The order of the low levels of two electrons on charges 3/2, 3/2, 3/2 and 1/2 (centred triangle, R = 1.5 bohr)

Two electrons move in the continuum around fixed point charges: X(2), X(3) and X(4) form an equilateral triangle, at a distance R from X(1) at its centre, where R = 1.5. In atomic units Ĥ = h₁ + h₂ + 1/r₁₂, with h = −∇²/2 − (3/2)/r_X(1) − (3/2)/r_X(2) − (3/2)/r_X(3) − (1/2)/r_X(4). Energies omit the Coulomb energy among the centres, (3/4)/1.5 + 2·(9/4)/1.5 + 2·(3/4)/2.598 + (9/4)/2.598 ≈ 4.943. The point group is C2v, with X(1) at (0, 0, 0.30), X(2) at (0, 1.30, −0.45), X(3) at (0, −1.30, −0.45) and X(4) at (0, 0, 1.80). Levels are numbered 1¹A₁, 2¹A₁, … in each sector. How much of their order can be proved?

Bounds are rounded outwards (lower ones down, upper ones up). Gaps come from the printed numbers.

The states of h below −0.562 are counted by the eigenvalues above 1 of its Birman–Schwinger kernel. Expanding that in 1540 Sturmians, with a bound on the rest, shows that eigenvalue number 31 is at most 0.982, so there are only 30: 13×a₁ + 7×b₂ + 7×b₁ + 3×a₂. Gaussian orbitals |i⟩ approximate those, and 3×b₂ + 6×a₁ + a₂ + 2×b₁ more allow for correlation. Bounds on their residuals prove h ≥ Σ eᵢ|i⟩⟨i| − 0.562(1 − P), where P projects on all 42. These are the main ones used below, with their radius about the centre of charge, their mean inverse distance from each kind of centre (which shows where they sit) and their e:

orbital | √⟨r²⟩ | ⟨1/r_X(1)⟩ | ⟨1/r_X(2)⟩ | ⟨1/r_X(4)⟩ | e
1a₁ | 1.09 | 1.45 | 0.79 | 0.56 | −3.537
1b₂ | 1.59 | 0.70 | 1.06 | 0.41 | −2.744
2a₁ | 1.63 | 0.97 | 0.82 | 0.59 | −2.329
1b₁ | 1.85 | 0.68 | 0.53 | 0.45 | −1.845
3a₁ | 2.1 | 0.74 | 0.55 | 0.63 | −1.760
4a₁ | 2.4 | 0.50 | 0.52 | 0.44 | −1.463
2b₂ | 2.4 | 0.54 | 0.51 | 0.50 | −1.390
1a₂ | 2.6 | 0.46 | 0.48 | 0.35 | −1.270
3b₂ | 3.3 | 0.39 | 0.43 | 0.29 | −1.181

Without repulsion a configuration has its bare energy, the sum of its e. A state with an electron outside P is only known to lie above −3.537 − 0.562 = −4.099, a ceiling on every bound from these orbitals. Bazley's projection restores part of the repulsion: by Cauchy–Schwarz, 1/r₁₂ is at least the operator that is (Q r₁₂ Q)⁻¹ on a set Q of configurations and 0 elsewhere, so that replacement lowers every level. Here Q holds all 1764 products, and the true Ĥ in the same space gives upper bounds (34 s). Each gap is relative to the level's distance below the one-electron ion at −3.534.

level | leading configuration (uncertified) | its bare energy | lower | upper | gap
1¹A₁ | (1a₁)² 94% | −3.537 − 3.537 = −7.074 | −6.263 | −6.223 | 1.5%
1³B₂ | 1a₁ 1b₂ 98% | −3.537 − 2.744 = −6.281 | −5.761 | −5.750 | 0.50%
1¹B₂ | 1a₁ 1b₂ 95% | −3.537 − 2.744 = −6.281 | −5.527 | −5.489 | 1.9%
1³A₁ | 1a₁ 2a₁ 98% | −3.537 − 2.329 = −5.866 | −5.316 | −5.302 | 0.79%
2¹A₁ | 1a₁ 2a₁ 75% | −3.537 − 2.329 = −5.866 | −5.172 | −5.134 | 2.4%
1³B₁ | 1a₁ 1b₁ 97% | −3.537 − 1.845 = −5.382 | −4.873 | −4.856 | 1.3%
3¹A₁ | (1b₂)² 52% | −2.744 − 2.744 = −5.488 | −4.837 | −4.804 | 2.6%
2³A₁ | 1a₁ 3a₁ 96% | −3.537 − 1.760 = −5.297 | −4.813 | −4.802 | 0.87%
1¹B₁ | 1a₁ 1b₁ 92% | −3.537 − 1.845 = −5.382 | −4.795 | −4.763 | 2.6%
4¹A₁ | 1a₁ 3a₁ 56% | −3.537 − 1.760 = −5.297 | −4.684 | −4.645 | 3.5%
2³B₂ | 1b₂ 2a₁ 97% | −2.744 − 2.329 = −5.073 | −4.609 | −4.597 | 1.1%
3³A₁ | 1a₁ 4a₁ 94% | −3.537 − 1.463 = −5.000 | −4.570 | −4.557 | 1.3%
5¹A₁ | 1a₁ 4a₁ 77% | −3.537 − 1.463 = −5.000 | −4.530 | −4.503 | 2.8%
2¹B₂ | 1a₁ 2b₂ 67% | −3.537 − 1.390 = −4.927 | −4.524 | −4.509 | 1.5%
3³B₂ | 1a₁ 2b₂ 92% | −3.537 − 1.390 = −4.927 | −4.489 | −4.474 | 1.6%
1¹A₂ | 1a₁ 1a₂ 88% | −3.537 − 1.270 = −4.807 | −4.408 | −4.393 | 1.7%
1³A₂ | 1a₁ 1a₂ 93% | −3.537 − 1.270 = −4.807 | −4.404 | −4.390 | 1.6%
4³B₂ | 1a₁ 3b₂ 93% | −3.537 − 1.181 = −4.718 | −4.382 | −4.372 | 1.2%

The same calculation puts every other level at −4.363 or above, so exactly 9·1 + 9·3 = 36 states lie lower, counting each level's spin and spatial degeneracy. The proved order is 1¹A₁ < 1³B₂ < 1¹B₂ < 1³A₁ < 2¹A₁ < 1³B₁ < {3¹A₁, 2³A₁} < 1¹B₁ < 4¹A₁ < 2³B₂ < 3³A₁ < {5¹A₁, 2¹B₂} < 3³B₂ < {1¹A₂, 1³A₂} < 4³B₂, with overlapping enclosures in braces. Repulsion puts 1³B₁ below 3¹A₁, although 1a₁ 1b₁ starts 0.106 above (1b₂)².

Separate Temple–Lehmann bounds with correlated Gaussians narrow 1¹A₁ to [−6.2278338, −6.2278148], 1³B₂ to [−5.7514217, −5.7514078] and 1¹B₂ to [−5.4931064, −5.4930794].

Where one configuration makes up at least half of both a triplet and a singlet of the same symmetry, the best of these enclosures test Hund's rule. The means are those of the pure configuration in each spin:

configuration | levels | ⟨r₁₂⟩ | ⟨1/r₁₂⟩ | singlet − triplet | lower level
1a₁ 1b₂ | 1³B₂, 1¹B₂ | 2.09, 1.48 | 0.545, 0.877 | [0.2583014, 0.2583423] | triplet
1a₁ 2a₁ | 1³A₁, 2¹A₁ | 1.98, 1.63 | 0.579, 0.877 | [0.130, 0.182] | triplet
1a₁ 1b₁ | 1³B₁, 1¹B₁ | 2.12, 1.86 | 0.549, 0.691 | [0.061, 0.110] | triplet
1a₁ 3a₁ | 2³A₁, 4¹A₁ | 2.23, 2.09 | 0.522, 0.683 | [0.118, 0.168] | triplet
1a₁ 4a₁ | 3³A₁, 5¹A₁ | 2.50, 2.47 | 0.462, 0.515 | [0.027, 0.067] | triplet
1a₁ 2b₂ | 3³B₂, 2¹B₂ | 2.44, 2.40 | 0.482, 0.533 | [−0.050, −0.020] | singlet
1a₁ 1a₂ | 1³A₂, 1¹A₂ | 2.62, 2.60 | 0.446, 0.476 | [−0.018, 0.011] | undecided